Energy bounds for the spin-½ Heisenberg–Ising chain with bonds from the substitution A → AAB, B → ABB

An infinite chain has spins Sₙ of length ½ (ħ = 1). A bond of type A adds 0.25 Sₙ·Sₙ₊₁ to H, and one of type B adds SᶻₙSᶻₙ₊₁. The letters are those of the infinite word that A → AAB, B → ABB generates. Bound the ground-state energy per site, e.

Bounds are rounded outwards (lower ones down, upper ones up). Gaps come from the printed bounds.

The word begins AABAABABBAABAABABBAABABB. The letter counts transform by [[2, 1], [1, 2]], with leading eigenvalue 3, so A and B have frequencies 1/2 and 1/2. Counting longer words in the substituted ones gives theirs likewise. Share each term equally among the windows of three spins that hold it. H is the sum of the windows' operators, so e is at least the mean of their lowest levels.

bonds | frequency | operator | lowest level
AA | 1/6 | 0.125 S₁·S₂ + 0.125 S₂·S₃ | −0.125
AB | 1/3 | 0.125 S₁·S₂ + 0.5 Sᶻ₂Sᶻ₃ | −(1 + 2√5)/32 ≈ −0.171004
BA | 1/3 | 0.5 Sᶻ₁Sᶻ₂ + 0.125 S₂·S₃ | −(1 + 2√5)/32 ≈ −0.171004
BB | 1/6 | 0.5 Sᶻ₁Sᶻ₂ + 0.5 Sᶻ₂Sᶻ₃ | −0.25

So e ≥ −0.1766.

On four spins equal shares give −0.1766. Shares may depend on the word, if they still add up along the chain. These optimized and rounded ones do better:

bonds | frequency | operator | lowest level
AAB | 1/6 | 0.05 S₁·S₂ + 0.15 S₂·S₃ + 0.35 Sᶻ₃Sᶻ₄ | −0.1679
ABA | 1/6 | 0.05 S₁·S₂ + 0.3 Sᶻ₂Sᶻ₃ + 0.05 S₃·S₄ | −(1 + √13)/40 ≈ −0.1151
ABB | 1/6 | 0.05 S₁·S₂ + 0.65 Sᶻ₂Sᶻ₃ | −(1 + √173)/80 ≈ −0.1769
BAA | 1/6 | 0.35 Sᶻ₁Sᶻ₂ + 0.15 S₂·S₃ + 0.05 S₃·S₄ | −0.1679
BAB | 1/6 | 0.35 Sᶻ₁Sᶻ₂ + 0.15 S₂·S₃ + 0.35 Sᶻ₃Sᶻ₄ | −(3 + 2√58)/80 ≈ −0.2279
BBA | 1/6 | 0.65 Sᶻ₂Sᶻ₃ + 0.05 S₃·S₄ | −(1 + √173)/80 ≈ −0.1769

So e ≥ −0.1721.

On five spins equal shares give −0.17261. These optimized and rounded ones do better:

bonds | frequency | operator | lowest level
AABA | 1/6 | 0.05 S₁·S₂ + 0.1 S₂·S₃ + 0.4 Sᶻ₃Sᶻ₄ + 0.05 S₄·S₅ | −0.1748
ABAA | 1/18 | 0.1 S₁·S₂ + 0.6 Sᶻ₂Sᶻ₃ + 0.15 S₃·S₄ + 0.05 S₄·S₅ | −0.2649
ABAB | 1/9 | 0.1 S₁·S₂ + 0.6 Sᶻ₂Sᶻ₃ + 0.2 S₃·S₄ + Sᶻ₄Sᶻ₅ | −0.4959
ABBA | 1/6 | 0 | 0
BAAB | 1/6 | 0 | 0
BABB | 1/6 | 0 | 0
BBAA | 1/9 | Sᶻ₂Sᶻ₃ + 0.2 S₃·S₄ + 0.05 S₄·S₅ | −0.3358
BBAB | 1/18 | Sᶻ₂Sᶻ₃ + 0.25 S₃·S₄ + Sᶻ₄Sᶻ₅ | −(1 + 2√17)/16 ≈ −0.5779

So e ≥ −0.1684.

From above, cut the chain into blocks in symmetrized ground states, so that cut bonds average to zero. For example, open blocks have ground energies −0.188 for A, −0.250 for B, −0.468 for AAB, −0.479 for ABA, −0.592 for ABB and −0.578 for BAB. Optimized cuts give e ≤ −0.109 for blocks of up to 2 spins, −0.142 for 4, −0.153 for 6, −0.156 for 8, −0.1585 for 10, −0.1604 for 12 and −0.1612 for 14. With up to six, the main blocks are BBAAB (30% of the spins), BBABB (22%) and ABABB (18%). After 6 substitutions A and B become blocks of 729 and 729 spins that tile the chain with the frequencies of A and B. On them, matrix-product states of bond dimension 16 have energies of at most −121.425 and −121.577, so the mean energy over the mean length gives e ≤ −0.16666.

In the optimized lower bounds below, each window may pass to the next any operator on their common spins, which can beat the shares printed above. A gap is the distance to −0.16666, as a fraction of |e| ≈ 0.16666.

spins | words | equal shares | gap | optimized | gap | time
3 | 4 | −0.1766 | 6.0% | −0.1766 | 6.0% | 0.09 s
4 | 6 | −0.1766 | 6.0% | −0.1708 | 2.5% | 0.2 s
5 | 8 | −0.17261 | 3.6% | −0.16701 | 0.21% | 0.5 s
6 | 10 | −0.1717 | 3.0% | −0.16696 | 0.18% | 1 s

Hence −0.16696 ≤ e ≤ −0.16666. The lower bound comes from the optimized windows of six spins in this table, by a separate certificate that is not printed.